Spectral gap of wires joined as a tetrahedron

The wires are AB, BC, BD of length 2; AC, AD, CD of length 3. The Hamiltonian is −d²/dx², with ψ continuous and outgoing slopes that add up to zero at each vertex, so λ₁ = 0. Bound the gap λ₂. Then enclose the next levels.

Bounds are rounded outwards (lower ones down, upper ones up). Percentages and ratios come from the printed bounds.

No single cut disconnects the graph, so rearrangement compares it with a ring of the same length 15: λ₂ ≥ 4π²/225 ≥ 0.175.

From above, take ψ linear on each wire, with A = −1, B = 0, C = 1, D = 0.

wire | ℓ | ∫ψ′² | ∫ψ | ∫ψ²
AB | 2 | 1/2 | −1 | 2/3
AC | 3 | 4/3 | 0 | 1
AD | 3 | 1/3 | −3/2 | 1
BC | 2 | 1/2 | 1 | 2/3
BD | 2 | 0 | 0 | 0
CD | 3 | 1/3 | 3/2 | 1
all | 15 | 3 | 0 | 13/3

Its mean is zero, so λ₂ ≤ 3/(13/3) = 9/13 ≤ 0.6924.

On all such functions, ∫ψ′² − 0.69∫ψ² has the diagonal (−0.6733, 0.12, −0.6733, −0.6733) and the off-diagonals −0.73 for ℓ = 2 and −0.6783 for ℓ = 3. Of its pivots −0.673, 0.911, 0.010, 0.0075, one is negative, so these functions' gap exceeds 0.69. The rest of a general ψ vanishes at the vertices, adds its energy without a cross term, and costs at least π²/9. By Cauchy–Schwarz, 1/λ₂ ≤ 1/0.69 + 9/π², so λ₂ ≥ 0.4235. Dividing the wires into equal elements, the same two arguments give:

length | nodes | lower | upper | width/upper | time
1 | 13 | 0.512 | 0.541 | 5.4% | 1 ms
1/2 | 28 | 0.5167 | 0.5236 | 1.3% | 2 ms
1/4 | 58 | 0.5176 | 0.5194 | 0.35% | 3 ms
1/8 | 118 | 0.51790 | 0.51833 | 0.083% | 8 ms

On a wire of length ℓ, a solution of energy k² is fixed by its end values, which allows an exact count. The number of levels below k² is Σ⌊kℓ/π⌋ plus the number of negative Gaussian pivots of the vertex matrix with diagonal Σ cot kℓ and off-diagonals −1/sin kℓ.

Here every kℓ is below π, so only the pivots count.

k | pivots, A to D | count
0.7197 | −1.20, 1.24, 9.3×10⁻⁵, 6.9×10⁻⁵ | 1
0.71971 | −1.20, 1.24, −7.3×10⁻⁵, −5.5×10⁻⁵ | 3

The count alone gives 0.517968 ≤ λ₂ ≤ 0.517983, and its lower bound is 3.0 times the first one.

The same count encloses the next levels, here beside Friedlander's lower bound (nπ/30)² and the levels ((n − 1)π/15)² of an interval, which are no bound in general.

n | Friedlander | interval | lower | upper
3 | 0.0986 | 0.175 | 0.5179 | 0.5180
4 | 0.175 | 0.395 | 0.7359 | 0.7360
5 | 0.274 | 0.702 | 1.530 | 1.531
6 | 0.394 | 1.10 | 1.530 | 1.531
7 | 0.537 | 1.58 | 3.104 | 3.106
8 | 0.701 | 2.15 | 3.104 | 3.106
9 | 0.888 | 2.81 | 3.507 | 3.508
10 | 1.09 | 3.55 | 4.386 | 4.387
11 | 1.32 | 4.39 | 6.756 | 6.757
12 | 1.57 | 5.31 | 7.111 | 7.113